Weighted clusters for the spin-1/2 Heisenberg model on a bond-depleted simple cubic lattice, J = (1, 1, 1)

Spins 1/2 sit on an infinite simple cubic lattice with 5/12 of its bonds removed. Its 3D cell has four sites (A1, A2, B1, B2), and B1(1,1,0) is B1 shifted by (1,1,0) cells. Each cell's seven bonds form three symmetry classes:
class 1, J₁ = 1: A1–B1, A1–B1(1,1,0), A2–B2, A2–B2(−1,1,0) (making chains)
class 2, J₂ = 1: A1–B2(0,1,0), A2–B1 (making dimers)
class 3, J₃ = 1: A1–A2(0,0,−1) (making dimers)
H = Σ J Sᵢ·Sⱼ counts each bond once, with ħ = 1. Bound the ground-state energy per site, e.

Bounds are rounded outwards (lower ones down, upper ones up). Unless stated otherwise, gaps and percentages come from the printed numbers.

Let c₁, c₂, c₃ be the means of ⟨S·S⟩ over each class. Then e = c₁ + 0.5 c₂ + 0.25 c₃. Adding angular momenta shows 2c₁ + c₂ ≥ −5/4 on a three-arm star (A1, B1, B2(0,1,0), B1(1,1,0)) and 2c₁ + c₂ + c₃ ≥ −3/2 on a four-arm star (A1, B1, A2(0,0,−1), B2(0,1,0), B1(1,1,0)). Multiplying by 0.25 and 0.25 and summing gives e ≥ −0.6875.

Any state bounds e from above. These repeat a unit along the given cell vectors, perhaps with commuting or disjoint gates on top, so that interval arithmetic can evaluate them on the infinite lattice.
optimized unit | repeated by | e ≤
eight unentangled spins | (1,1,2) (1,0,0) (0,1,0) | −0.4375 + 10⁻⁶
eight spins with 14 commuting gates exp(−iθSᶻSᶻ), one a bond, in local axes | (1,1,2) (1,0,0) (0,1,0) | −0.5764
one 16-site cluster | (1,1,2) (1,1,0) (1,−1,0) | −0.5370
one 16-site cluster joined by four 4-site gates | (1,1,2) (1,1,0) (1,−1,0) | −0.5883

For Anderson's cluster bound, spread one cell's total couplings, 4 for c₁, 2 for c₂ and 1 for c₃, over the matching terms in a cluster, to make an operator W. Averaged over its symmetry copies, ⟨W⟩ = 4e in the ground state, so e ≥ λ/4 for its lowest eigenvalue λ. The weights can be tuned, and other terms added with weights that cancel over equivalent places, since neither changes that average. These are six of 50 clusters tried with tuned weights, each the best trade-off of bound and simplicity in its size range, except III, picked as a weaker contrast:
I, a class-1 bond with four of its five neighbours: A1, B1, A2(0,0,−1), B2(0,1,0), A1(−1,−1,0), B1(1,1,0)
II, a class-1 bond with its five neighbours and one further site: A1, B1, A2(0,0,−1), A2, B2(0,1,0), A1(−1,−1,0), B1(1,1,0), B2(−1,0,0)
III, a class-3 bond with four of its six neighbours and four further sites: A1, A2(0,0,−1), B1, B2(0,0,−1), B1(1,1,0), B2(−1,1,−1), A2, A1(−1,0,−1), A1(0,−1,−1), A2(1,1,0)
IV, B1 with its three neighbours and seven further sites: B1, A2, A1(0,0,1), A1, A1(−1,−1,0), A2(0,0,−1), A2(−1,−1,−1), B2(−1,0,0), B2(0,1,0), B1(1,1,0), B1(−1,−1,0)
V, B1 with its three neighbours and nine further sites: B1, A2, A1(0,0,1), A1, A1(−1,−1,0), A2(0,0,−1), A2(−1,−1,−1), B2(−1,0,0), B2(0,1,0), B2, B2(−1,1,0), B1(1,1,0), B1(−1,−1,0)
VI, B1 with its three neighbours and twelve further sites: B1, A2, A1(0,0,1), B2(0,1,1), A1, A1(−1,−1,0), A2(0,0,−1), A2(−1,−1,−1), B2(−1,0,0), B2(0,1,0), B2, B2(−1,1,0), B1(1,1,0), B1(−1,−1,0), A2(1,−1,0), A2(−1,1,0)

The table has certified lower bounds on e, with the number of free weights in brackets. The gap is from a row's best bound to the best trial state's energy, relative to that energy's magnitude, 0.5883.
cluster | sites | bonds by class | equal weights | tuned weights | added pair terms | added four-site terms | gap | seconds
I | 6 | 3+1+1 | −0.7509 | −0.6712 (2) | −0.6709 (4) | −0.6709 (10) | 14% | 0.1
II | 8 | 3+3+1 | −0.7015 | −0.6648 (4) | −0.6550 (10) | −0.6548 (36) | 11% | 0.3
III | 10 | 4+4+1 | −0.7484 | none free | none free | none free | 27% | <0.1
IV | 11 | 4+3+3 | −0.6756 | −0.6487 (3) | −0.6335 (6) | −0.6332 (12) | 7.6% | 0.6
V | 13 | 6+3+3 | −0.6544 | −0.6363 (4) | −0.6185 (10) | not run | 5.1% | 1
VI | 16 | 8+4+3 | −0.7249 | −0.6354 (6) | −0.6180 (18) | not run | 5.0% | 40
On VI, tuned weights close 66% of the gap from −0.7249 and added pair terms 13%. The 8 sites of II beat the 10 of III by 0.0936.

Number the sites of V from 1 to 13. Each row's terms share its weight evenly.
for | terms | equal weight | mean in a ground state of that W | tuned weight
c₁ | 1–4, 1–5 | 4/3 | −0.308 | 2.2
c₁ | 2–10, 2–11 | 4/3 | −0.435 | 0.9
c₁ | 4–12, 5–13 | 4/3 | −0.435 | 0.9
c₂ | 1–2 | 2/3 | −0.308 | 1.1
c₂ | 4–9, 5–8 | 4/3 | −0.435 | 0.9
c₃ | 2–3 | 1/3 | −0.263 | 0.3
c₃ | 4–6, 5–7 | 2/3 | −0.263 | 0.7
Equal weights let c₁ be −0.435 on 2–10 but −0.308 on the equivalent 1–4. Tuning gives these two terms the weights 0.45 and 1.1, and both means become −0.374 in a mixture of the tuned W's lowest states. For total Sᶻ = 3/2, 5/2, 7/2, 9/2, 11/2, W's lowest levels are −2.5458, −2.5458, −2.5458, −1.6376, −0.6637, and no other sector goes below the least of them. With these rounded weights, interval Cholesky factorization proves W ≥ −2.5458, so e ≥ −0.6365. The table's −0.6363 comes from a separate certificate, with the weights tuned to seven decimals.

That optimum still tells apart operators that the lattice makes equivalent. Added terms equalize the sets (a), (b) and (c) in turn, each the best of up to four tried, using five of the six further free weights.
set | added terms | mean just before its turn | weight
(a) | S·S on 1–6, 1–7 | 0.187 | −0.66
(a) | S·S on 3–10, 3–11 | 0.247 | 0.33
(a) | S·S on 6–12, 7–13 | 0.247 | 0.33
(b) | S·S on 1–12, 1–13 | 0.194 | −0.28
(b) | S·S on 10–11 | 0.250 | 0.28
(c) | S·S on 1–8, 1–9 | 0.206 | −0.07
(c) | S·S on 1–10, 1–11 | 0.202 | −0.3
(c) | S·S on 8–13, 9–12 | 0.240 | 0.37
The seven earlier weights are now 2.08, 1.08, 0.84, 1.18, 0.82, 0.45, 0.55. With this rounding, W ≥ −2.4883, so e ≥ −0.6221, a gain of 0.0144. With unrounded weights, the three steps bring 64.0%, 21.5% and 14.5% of the gain. The table's −0.6185 comes from a separate certificate, with all ten free weights tuned to seven decimals.

The best lower bound is the table's entry for VI with added pair terms, whose certificate isn't printed. So −0.6180 ≤ e ≤ −0.5883, which is 0.1508 to 0.1805 below the unentangled state's −0.4375. Quantum Monte Carlo on 1024 sites at temperature 1/40 gives an uncertified −0.5928 ± 0.0001, 85% of the way from the lower bound to the upper.
uncertified mean | optimum of cluster VI | best trial state | difference × coefficient in e
c₁ | −0.3609 | −0.3428 | 0.0181
c₂ | −0.3618 | −0.3436 | 0.0091
c₃ | −0.3045 | −0.2948 | 0.0024
The last column adds up to 0.0296, which differs from cluster VI's gap of 0.0297 owing to rounding.

Retuning cluster V, without added terms, at other values of J₃ gives these bounds, beside its uncertified means:
J₃ | e ≥ | c₁ | c₂ | c₃
0.25 | −0.5909 | −0.39 | −0.39 | −0.18
0.5 | −0.6035 | −0.38 | −0.38 | −0.22
0.75 | −0.6188 | −0.38 | −0.38 | −0.26
1.25 | −0.6561 | −0.37 | −0.37 | −0.33
1.5 | −0.6778 | −0.36 | −0.36 | −0.36
2 | −0.7268 | −0.34 | −0.34 | −0.42
Used as a trial state at another J₃, the original ground state has energy e + (0.25 c₃)(J₃ − 1), which can't be below that row's bound. Since e ≤ −0.5883, J₃ = 2 gives c₃ ≥ (−0.7268 + 0.5883)/0.25 ≥ −0.554 and J₃ = 0.25 gives c₃ ≤ (−0.5909 + 0.5883)/(−0.1875) ≤ 0.014.